The anatomy of a DQG certificate for triplet PCl, (8e, 6o)

The bond length is set to 2.04 Å. H is the Coulomb Hamiltonian of 8 electrons in the 6 natural orbitals of a ³A₂ CASSCF/cc-pVTZ solution, with 12 inner orbitals (8 a₁, 2 b₁, 2 b₂) kept full. This finite model is defined by its integrals in double precision, and its lower bounds say nothing about the continuum.

Orbitals (C2v labels; main atomic weights):
1 (b₁), 2 (b₂): Cl 3pπ
3 (a₁): σ; Cl 3p 69%, P 3p 27%
4 (b₁), 5 (b₂): P 3pπ
6 (a₁): σ*; P 3p 47%, Cl 3p 26%, non-valence 17%

The determinant Φ with occupations |222110⟩ and unpaired spins up lies at −800.2622 hartree. E is H's lowest triplet eigenvalue, in millihartree (mEh) from there, and −E will be called the correlation energy. Which spin and symmetry blocks of the D, Q and G conditions carry the lower bound, and which squares hold its slack?

Energy bounds are rounded outwards (lower ones down, upper ones up). The gaps and percentages that follow come from the printed numbers, except the channels' shares in Φ and Ψ, which are rounded to add up to 100%.

⟨H⟩ is linear in the one- and two-electron density matrices (the moments), so its minimum under conditions that every state obeys is a lower bound, here certified in interval arithmetic. The minimizing moments are called the optimum. With annihilators a, occupations n = a†a and their total N, ⟨B†B⟩ ≥ 0 for any linear combination B of monomials aa (D), a†a† (Q) or a†a (G). For aaa (T1) or a†aa (T2), the three-electron terms cancel in ⟨B†B + BB†⟩ ≥ 0. T2′ is ⟨B†B + CC†⟩ ≥ 0, where C is of type a†aa and B adds single annihilators to it. The moments are averaged over the triplet (Φ's and Ψ's below, too), and obey the sum rules ⟨S²⟩ = 2 and ⟨X(N − 8)⟩ = 0 for X = 1 or a†a. So the 8 electrons form 9 singlet and 19 triplet pairs, and the 4 holes 2 and 4. The singlet operators are P(p,q) = (a_p↑a_q↓ + a_q↑a_p↓)/√2, P(p,p) = a_p↑a_p↓ and C(p,q) = (a†_p↑a_q↑ + a†_p↓a_q↓)/√2, and the triplets are represented by R(p,q) = a_p↑a_q↑ and M(p,q) = a†_p↑a_q↓. Each condition thus splits into a singlet and a triplet channel, which are matrices with a row for each operator.

Full CI (28 ³A₂ functions) gives a state Ψ with the leading weights |222110⟩ 0.981, |220112⟩ 0.0094, |121211⟩ 0.0033, |211121⟩ 0.0033, |221111⟩ 0.0017, |112220⟩ 0.00044 and occupations 1.995, 1.995, 1.972, 1.004, 1.004, 0.029. Ψ proves E ≤ −20.0821 and is numerically exact, so a lower bound's gap to that is its own slack. DQG gives E ≥ −21.763 in 0.2 s, a gap of 1.6809 mEh, or 8.4% of the correlation energy.

The multipliers found write H − L = Σ w B†B, with L the bound and w ≥ 0 in mEh, up to the sum rules and the spin average. So in Φ the squares add up to −L = 21.763 mEh. These are the largest, with the leading terms of each normalized B (all such details are uncertified).
block | terms of B that annihilate Φ | its other terms | w | ⟨B†B⟩ in Φ | product
G singlet A₁ | 0.79 C(3,6) + 0.27 C(1,4) + 0.27 C(2,5) + … | −0.28 C(4,4) − 0.28 C(5,5) + 0.15 C(3,3) + 0.10 C(6,3) + 0.07 C(4,1) + … | 845 | 0.016 | 13.5
G triplet A₁ | 0.81 M(3,6) + 0.49 M(6,6) + 0.31 M(3,3) + … | −0.08 M(6,3) + 0.03 M(4,4) + 0.03 M(5,5) + … | 432 | 0.0079 | 3.41
Q singlet A₁ | 0.66 P†(1,1) + 0.66 P†(2,2) + 0.25 P†(3,3) + … | 0.06 P†(6,6) | 356 | 0.0037 | 1.32
Q singlet A₁ | 0.95 P†(3,3) − 0.17 P†(1,1) − 0.17 P†(2,2) + … | 0.09 P†(6,6) | 70.8 | 0.0078 | 0.552
That is 86% of the sum.

In Ψ they add up to the gap, and the bound would be exact if every B annihilated Ψ. These are the largest there.
block | terms of B that annihilate Φ | its other terms | w | ⟨B†B⟩ in Ψ | product
G triplet A₁ | 0.81 M(3,6) + 0.49 M(6,6) + 0.31 M(3,3) + … | −0.08 M(6,3) + 0.03 M(4,4) + 0.03 M(5,5) + … | 432 | 0.00074 | 0.320
Q triplet A₁ | 0.97 R†(3,6) + 0.16 R†(1,4) + 0.16 R†(2,5) | none above 0.01 | 345 | 0.00054 | 0.186
G singlet A₁ | 0.79 C(3,6) + 0.27 C(1,4) + 0.27 C(2,5) + … | −0.28 C(4,4) − 0.28 C(5,5) + 0.15 C(3,3) + 0.10 C(6,3) + 0.07 C(4,1) + … | 845 | 0.00021 | 0.177
G singlet A₁ | 0.51 C(6,6) − 0.29 C(3,6) − 0.21 C(1,4) + … | 0.52 C(3,3) − 0.38 C(4,4) − 0.38 C(5,5) + … | 106 | 0.0014 | 0.148
That is 49% of the sum.

Each channel's share of those two sums, over all its squares before rounding, and the bound without it:
channel | rows | in Φ | in Ψ | E ≥ without it | factor on the gap
D singlet | 21 | 1% | 4% | −22.47 | ×1.42
D triplet | 15 | < 1% | < 1% | −21.763 | ×1.00
Q singlet | 21 | 11% | 19% | −28.92 | ×5.26
Q triplet | 15 | 3% | 16% | −23.08 | ×1.78
G singlet | 36 | 65% | 38% | −65.1 | ×26.8
G triplet | 36 | 20% | 23% | −22.36 | ×1.36

Without the G singlet, the optimum violates G, for example on orbitals 4 [P 3pπ] and 6 [σ*]. For B = a†₄↑a₆↑, B†B = (1−n₄↑)n₆↑ = n₆↑ − n₄↑n₆↑ has the mean 0.006 in Ψ, but −0.037 in that optimum.

Without the Q singlet, the optimum violates Q, for example on orbitals 1 [Cl 3pπ] and 4 [P 3pπ]. Take B₁ = a†₄↑a†₄↓ and B₂ = a†₁↑a†₁↓.
rounded mean of | Ψ | optimum
B₁†B₁ = (1−n₄↑)(1−n₄↓) = 1 − n₄↑ − n₄↓ + n₄↑n₄↓ | 0.000 | −0.005
B₂†B₂ = (1−n₁↑)(1−n₁↓) = 1 − n₁↑ − n₁↓ + n₁↑n₁↓ | 0.000 | −0.008
B₁†B₂ = a₄↓a₄↑a†₁↑a†₁↓ = a†₁↑a†₁↓a₄↓a₄↑ | 0.000 | −0.049
The last column's −0.008 for B₂ is already impossible, and the cross term makes it worse. For B = B₁ + B₂, ⟨B†B⟩ = −0.005 − 0.008 − 2×0.049 = −0.111, against 0.000 in Ψ.

Without the Q triplet, the optimum violates Q, for example on orbitals 3 [σ] and 6 [σ*]. For B = a†₃↑a†₆↑, B†B = (1−n₃↑)(1−n₆↑) = 1 − n₃↑ − n₆↑ + n₃↑n₆↑ has the mean 0.001 in Ψ, but −0.003 in that optimum.

Without the D singlet, the optimum violates D, for example on orbitals 4 [P 3pπ] and 6 [σ*]. Take B₁ = a₆↓a₆↑ and B₂ = a₄↓a₄↑.
rounded mean of | Ψ | optimum
B₁†B₁ = n₆↑n₆↓ | 0.010 | 0.014
B₂†B₂ = n₄↑n₄↓ | 0.004 | 0.005
B₁†B₂ = a†₆↑a†₆↓a₄↓a₄↑ | 0.000 | −0.031
In the last column the cross term's size exceeds the Cauchy–Schwarz limit √(0.014×0.005) = 0.008. For B = B₁ + B₂, ⟨B†B⟩ = 0.014 + 0.005 − 2×0.031 = −0.043, against 0.014 in Ψ.

Without the G triplet, the optimum violates G, for example on orbitals 3 [σ] and 6 [σ*]. Take B₁ = a†₃↑a₃↓ and B₂ = a†₆↑a₆↓.
rounded mean of | Ψ | optimum
B₁†B₁ = (1−n₃↑)n₃↓ = n₃↓ − n₃↑n₃↓ | 0.0042 | 0.0036
B₂†B₂ = (1−n₆↑)n₆↓ = n₆↓ − n₆↑n₆↓ | 0.0042 | 0.0012
B₁†B₂ = a†₃↓a₃↑a†₆↑a₆↓ = a†₃↓a†₆↑a₆↓a₃↑ | −0.0030 | −0.0031
In the last column the cross term's size exceeds the Cauchy–Schwarz limit √(0.0036×0.0012) = 0.0021. For B = B₁ + B₂, ⟨B†B⟩ = 0.0036 + 0.0012 − 2×0.0031 = −0.0014, against 0.0024 in Ψ.

Dropping a single symmetry block of G gives these lower bounds, and factors on the gap.
symmetry | rows | singlet | triplet
A₁ | 12 | −55.6 (×21.1) | −22.28 (×1.31)
A₂ | 8 | −21.844 (×1.05) | −21.763 (×1.00)
B₁ | 8 | −22.21 (×1.27) | −21.904 (×1.08)
B₂ | 8 | −22.21 (×1.27) | −21.904 (×1.08)

Adding three-index channels to DQG, one at a time:
added | rows | E ≥ | gap closed | seconds
T1 doublet | 70 | −20.835 | 55% | 0.2
T1 quartet | 20 | −21.763 | 0% | 0.2
T2′ doublet | 222 | −20.1529 | 96% | 0.5
T2′ quartet | 90 | −20.818 | 56% | 0.2
all four | 402 | −20.1528 | 96% | 0.7